Ground-state conditions on ⟨X⟩ for the transverse-field Ising antiferromagnet on the breathing kagome lattice, J = (1, 0.5), h = 3.5

Spins 1/2 with Pauli matrices X, Y, Z sit on the infinite breathing kagome lattice. Its 2D cell has three sites (A1 to A3), and A2(1,−1) is A2 shifted by (1,−1) cells. Each cell's six bonds form two symmetry classes:
class 1, J₁ = 1: A1–A2, A1–A3, A2–A3 (making triangles)
class 2, J₂ = 0.5: A1–A2(1,−1), A1–A3(0,−1), A2–A3(−1,0) (making triangles)
H = Σ J ZᵢZⱼ − h Σ Xᵢ counts each bond once, with h = 3.5. Bound x, the mean of ⟨X⟩ over the sites, from both sides, for every periodic state that has the least energy per site, e.

Bounds and ranges are rounded outwards (lower ends down, upper ends up). Widths and percentages come from the printed numbers.

Let z₁, z₂ be the means of ⟨ZZ⟩ over each class and x that of ⟨X⟩ over the sites. Then e = z₁ + 0.5 z₂ − 3.5 x. A ground state is stationary, ⟨[H, O]⟩ = 0 for any local O. It is also stable, ⟨P†[H, P]⟩ ≥ 0, as no local operator P can lower its energy (Bratteli–Kishimoto–Robinson). Both conditions are linear in the state, so they survive averaging over symmetries.

Call A1 site 0 and its neighbours A2, A3, A3(0,−1), A2(1,−1) sites 1 to 4. Then
  [H, Z₀]/2i = 3.5 Y₀
  [H, Y₀]/2i = −3.5 Z₀ − X₀Z₁ − X₀Z₂ − 0.5 X₀Z₃ − 0.5 X₀Z₄
For P = aZ₀ + ibY₀, stability reads a²(3.5 x) + 2ab(3.5) + b²(3.5 x − 2z₁ − z₂) ≥ 0 for all real a and b. So x > 0 and, since |⟨ZZ⟩| ≤ 1, the determinant gives 3.5 x² + 3x ≥ 3.5. That alone proves x ≥ 0.659.
Stationarity of Y₀Z₁, with equivalent strings merged, is
  −x + 3.5 ⟨Y₀Y₁⟩ − 3.5 z₁ − ⟨X₀Z₁Z₂⟩ − 0.5 ⟨X₀Z₁Z₃⟩ − 0.5 ⟨X₀Z₁Z₄⟩ = 0.

Any state bounds e from above. These repeat a unit along the given cell vectors, perhaps with commuting or disjoint gates on top, so that interval arithmetic can evaluate them on the infinite lattice.
optimized unit | repeated by | e ≤
three unentangled spins | (1,0) (0,1) | −3.5 + 10⁻⁶
three spins with 6 commuting gates exp(−iθSᶻSᶻ), one a bond, in local axes | (1,0) (0,1) | −3.5776
one 15-site cluster | (2,−3) (1,1) | −3.5700
one 12-site cluster joined by three 4-site gates | (2,0) (0,2) | −3.5785

The matrix ⟨P†Q⟩ over any list of operators is positive semidefinite in every state. A ground state averaged over symmetries keeps its energy, so entries can be equated under translations and 6 point operations, and many vanish or coincide by spin symmetries and time reversal. Optimizing over the remaining entries, or moments, is a semidefinite program, whose dual certificate is verified in interval arithmetic. The list is centred on A1, with 1 included, and reach is the sum of an operator's sites' distances from the centre, in bonds. This positivity uses X, Y, Z to reach 3 (81); H's own bond strings to reach 4 (18); other Pauli strings on bonds to reach 2 (48); products of spins two steps apart to reach 2 (108). Stability uses X, Y, Z to reach 2 (39); bond strings to reach 1 (36). The equations come from those short products O of two listed operators whose commutator needs no new moment. Each row minimizes and maximizes x, and also e where no trial energy is assumed.
row | constraints | moments | equations | x | width, of the possible 2 | e | seconds for x
1 | positivity, and e at most the unentangled state's | 1184 | 0 | 0.920 to 1.000 | 4.0% | ≥ −3.5789 | 1
2 | positivity, and e at most the best trial state's | 1184 | 0 | 0.977 to 0.983 | 0.30% | ≥ −3.5789 | 2
3 | positivity and stationarity, with no trial state | 1184 | 31 | −0.967 to 0.981 | 97% | −3.5789 to 3.6023 | 2
4 | row 3, and stability for P on one site | 1184 | 31 | 0.954 to 0.981 | 1.4% | −3.5789 to −3.5023 | 2
5 | row 3, and stability for sums of one-site operators | 1202 | 41 | 0.979 to 0.981 | 0.10% | −3.5789 to −3.5756 | 2
6 | row 5, with bond strings in those sums | 1342 | 97 | 0.980 to 0.981 | 0.050% | −3.5789 to −3.5788 | 3
7 | row 6 without stationarity | 1342 | 0 | 0.979 to 0.981 | 0.10% | −3.5789 to −3.5787 | 4
8 | row 6, and e at most the best trial state's | 1342 | 97 | 0.980 to 0.981 | 0.050% | ≥ −3.5789 | 3
9 | row 8 with longer lists | 3186 | 298 | 0.980 to 0.981 | 0.050% | ≥ −3.5789 | 31

Row 9 takes other Pauli strings on bonds to reach 3 (112); three-spin products to reach 2 (162) for positivity and X, Y, Z to reach 3 (81); bond strings to reach 2 (54) for stability. The trial energy alone (row 2) leaves a window of 0.006, stability and stationarity alone (row 6) leave 0.001, and together (row 8) they leave 0.001. With no wavefunction at all, the conditions prove e ≤ −3.5788, which beats every trial state here.

The rows' certificates aren't printed. Row 1 gives the best lower bound on e, and row 6 the best upper one. So −3.5789 ≤ e ≤ −3.5788. Diagonalizing 12 sites with periods (2,−2) (1,1) gives an uncertified −3.5793, which the lower bound rules out for the infinite lattice.
The result is 0.980 ≤ x ≤ 0.981, from row 6. The unentangled state has 1.000, which is ruled out, and the best trial state has 0.980. Row 8 also bounds other symmetry-averaged means:
mean | proved range
z₁ | −0.116 to −0.115
z₂ | −0.066 to −0.065
ZZ on A1–A2(1,0) (2 steps apart) | 0.010 to 0.012
ZZ on A1–A1(0,1) (2 steps apart) | 0.010 to 0.012
ZZ on A1–A1(1,0) (3 steps apart) | −0.005 to −0.002
ZZ on A1–A2(−1,0) (3 steps apart) | −0.003 to 0.000

At other fields, row 6 needs no trial state to give:
h | x | e | width of e's range, relative to its lower end
0.5 | 0.580 to 0.777 | −0.8098 to −0.7417 | 8.4%
1.5 | 0.918 to 0.924 | −1.6585 to −1.6562 | 0.14%
2.5 | 0.964 to 0.965 | −2.6054 to −2.6051 | 0.012%
4.5 | 0.987 to 0.988 | −4.5631 to −4.5629 | 0.0044%
5.5 | 0.991 to 0.992 | −5.5525 to −5.5524 | 0.0018%
7.5 | 0.995 to 0.996 | −7.5393 to −7.5392 | 0.0013%